Ising model on the hcp lattice: how to share the energy among clusters

The infinite hcp lattice consists of the integer points (x, y, z) with x − y ≡ 0 mod 3 for even z and x − y ≡ 1 mod 3 for odd z, with metric R² = x² + xy + y² + 2z². Each site has a spin σ = ±1, and H = Σ J σᵢσⱼ − Σ h σᵢ, counting each pair once, with couplings labelled by symmetry class.

class | R² | example | pairs per site
1 | 3 | (0,0,0) to (1,1,0), Δz = 0 | 3
1′ | 3 | (0,0,0) to (1,0,1), Δz = ±1 | 3
3 | 8 | (0,0,0) to (0,0,2) | 1

Bound the ground-state energy per site, E₀, for (J₁, J₁′, J₃, h) = (5, 2, 5, 7), (3, −2, 1, 4) and (5, 3, 2, 39).

With spatial averages M = ⟨σ⟩ and C = ⟨σᵢσⱼ⟩, the energy per site is E = 3J₁C₁ + 3J₁′C₁′ + J₃C₃ − hM. If a cluster's energy ε averages to E over its symmetry images, then E₀ ≥ min ε. Equal shares divide each coefficient by the number of such terms in the cluster. Optimized shares, from a linear program, move weight between terms that are congruent under the lattice's symmetries. Consistent marginals also allow differences of congruent products that are not in H, which average to zero too. Every bound is checked exactly on all states. The clusters need not be nested, and a site's letter also stands for its value.

sites | cluster | terms in M, C₁, C₁′, C₃ | states up to symmetry
7 | a (2,−1,0), b (0,0,0), c (1,1,0), d (1,0,1), e (2,−1,2), f (0,0,2), g (1,1,2) | 7, 6, 6, 3 | 26
8 | a (1,0,−1), b (1,−2,0), c (2,−1,0), d (0,0,0), e (3,0,0), f (1,1,0), g (−1,2,0), k (1,0,1) | 8, 9, 6, 1 | 60
9 | a (0,0,0), b (1,1,0), c (−1,2,0), d (1,0,1), e (−1,1,1), f (0,2,1), g (0,0,2), k (1,1,2), l (−1,2,2) | 9, 9, 12, 3 | 74
11 | a (2,−1,−2), b (0,0,−2), c (1,1,−2), d (1,0,−1), e (2,−1,0), f (0,0,0), g (1,1,0), k (1,0,1), l (2,−1,2), m (0,0,2), o (1,1,2) | 11, 9, 12, 7 | 268
13 | a (1,0,−1), b (2,1,−1), c (0,2,−1), d (2,−1,0), e (0,0,0), f (3,0,0), g (1,1,0), k (−1,2,0), l (2,2,0), m (0,3,0), o (1,0,1), p (2,1,1), r (0,2,1) | 13, 18, 18, 3 | 872

The 7-site cluster can be checked by hand. The table below lists its states up to symmetry, with their sums of the terms in M, C₁, C₁′, C₃, and their energies.
For (5, 2, 5, 7), equal shares for (M, C₁, C₁′, C₃) are (−1, 5/2, 1, 5/3), which gives ε₁ ≥ −11. Adding −(2/21)(a + b + c + e + f + g) + (4/7)d, which averages to 0, gives ε₁′ ≥ −73/7.
For (3, −2, 1, 4), equal shares are (−4/7, 3/2, −1, 1/3), which gives ε₂ ≥ −148/21. Adding −(38/105)(a + b + c + e + f + g) + (76/35)d, which averages to 0, gives ε₂′ ≥ −28/5.
For (5, 3, 2, 39), equal shares are (−39/7, 5/2, 3/2, 2/3), which gives ε₃ ≥ −139/7. Adding (5/168)(a + b + c + e + f + g) − (5/28)d, which averages to 0, gives ε₃′ ≥ −39/2.

abcdefg | sums of its terms | 6ε₁ | 21ε₁′ | 42ε₂ | 15ε₂′ | 42ε₃ | 12ε₃′
+++++++ | 7, 6, 6, 3 | 114 | 399 | 0 | 0 | −546 | −156
++++++− | 5, 2, 4, 1 | 34 | 123 | −148 | −42 | −680 | −195
+++++−− | 3, 2, 2, −1 | 14 | 57 | −44 | 6 | −394 | −114
++++−−− | 1, 6, 0, −3 | 54 | 201 | 312 | 144 | 312 | 87
+++−+++ | 5, 6, −6, 3 | 54 | 165 | 552 | 132 | −834 | −234
+++−++− | 3, 2, −4, 1 | −2 | −27 | 236 | 30 | −716 | −201
+++−+−− | 1, 2, −2, −1 | 2 | −9 | 172 | 18 | −178 | −48
+++−−−− | −1, 6, 0, −3 | 66 | 219 | 360 | 96 | 780 | 225
++−+++− | 3, −2, 2, 3 | −6 | −13 | −240 | −64 | −702 | −202
++−++−+ | 3, −2, 2, −1 | −46 | −153 | −296 | −84 | −814 | −234
++−++−− | 1, −2, 0, 1 | −26 | −79 | −136 | −16 | −416 | −121
++−+−−+ | 1, −2, 0, −3 | −66 | −219 | −192 | −36 | −528 | −153
++−+−−− | −1, 2, −2, −1 | 14 | 65 | 220 | 122 | 290 | 80
++−−++− | 1, −2, −2, 3 | −18 | −79 | −24 | −52 | −486 | −136
++−−+−+ | 1, −2, −2, −1 | −58 | −219 | −80 | −72 | −598 | −168
++−−+−− | −1, −2, 0, 1 | −14 | −61 | −88 | −64 | 52 | 17
++−−−−+ | −1, −2, 0, −3 | −54 | −201 | −144 | −84 | −60 | −15
++−−−−− | −3, 2, 2, −1 | 50 | 167 | 100 | 14 | 1010 | 290
+−−++−− | −1, −2, −2, 3 | −6 | −5 | 24 | 52 | −18 | −8
+−−+−+− | −1, −2, −2, −1 | −46 | −145 | −32 | 32 | −130 | −40
+−−+−−− | −3, 2, −4, 1 | 34 | 139 | 380 | 190 | 688 | 193
+−−−+−− | −3, −2, 2, 3 | 30 | 97 | −96 | −56 | 702 | 202
+−−−−+− | −3, −2, 2, −1 | −10 | −43 | −152 | −76 | 590 | 170
+−−−−−− | −5, 2, 4, 1 | 94 | 325 | 92 | 22 | 1660 | 475
−−−+−−− | −5, 6, −6, 3 | 114 | 423 | 792 | 348 | 1506 | 426
−−−−−−− | −7, 6, 6, 3 | 198 | 693 | 336 | 120 | 2730 | 780

For (5, 2, 5, 7), take σ = −1 only where 2x + 2y + z ≡ 0, 1 mod 4 (4-site cell). Its moments (M, C₁, C₁′, C₃) are (0, −1/3, 0, −1), so E₀ ≤ −10. The table gives a lowest state of each cluster under equal shares, and its lower bounds. Gaps, in brackets, are relative to the ordering energy (a uniformly random configuration’s energy minus this one’s), 10. Consistent marginals gain nothing over optimized shares on these clusters.

sites | lowest state | equal | optimized
7 | ++−+−−+ | −11 (10%) | −73/7 (4.3%)
8 | +++−+−+− | −47/4 (18%) | −10
9 | ++−++−−−+ | −97/9 (7.8%) | −31/3 (3.3%)
11 | ++−+−−+−++− | −117/11 (6.4%) | −10
13 | ++−+−−+++−−−+ | −476/39 (22%) | −10

So E₀ = −10. On 7 sites equal shares pick ++−+−−+, which, averaged over the cluster's symmetries, gives ⟨d⟩ = 1 but ⟨a⟩ = 0, although these are congruent.

For (3, −2, 1, 4), take σ = −1 only where x + z ≡ 0 mod 3 (6-site cell). Its moments are (1/3, −1/3, 1/9, −1/3), so E₀ ≤ −16/3. Gaps, in brackets, are relative to the ordering energy, 16/3. Consistent marginals gain nothing over optimized shares on these clusters. An entry “same” repeats the bound to its left.

sites | lowest state | equal | optimized
7 | ++−++−+ | −148/21 (32%) | −28/5 (5.0%)
8 | +−++−+−+ | −9 (69%) | −16/3
9 | ++−++−+−+ | −20/3 (25%) | same
11 | ++−++−++++− | −536/77 (31%) | −16/3
13 | ++−+−−+++−+−+ | −77/13 (11%) | −16/3

So E₀ = −16/3.

For (5, 3, 2, 39), take σ = −1 only where 2x − z ≡ 0 mod 5 (10-site cell). Its moments are (3/5, 1/5, 1/5, 1/5), so E₀ ≤ −91/5. Gaps, in brackets, are relative to the ordering energy, 91/5. Consistent marginals gain nothing over optimized shares on these clusters.

sites | lowest state | equal | optimized
7 | +++−+++ | −139/7 (9.1%) | −39/2 (7.1%)
8 | +++−+−++ | −51/2 (40%) | −91/5
9 | +++++−−++ | −58/3 (6.2%) | −19 (4.4%)
11 | ++−++−++++− | −1541/77 (10%) | −91/5
13 | ++++++−++++++ | −23 (26%) | −91/5

So E₀ = −91/5.

The linear programs for the two largest clusters took 0.1 s on 11 sites and 0.3 s on 13 sites.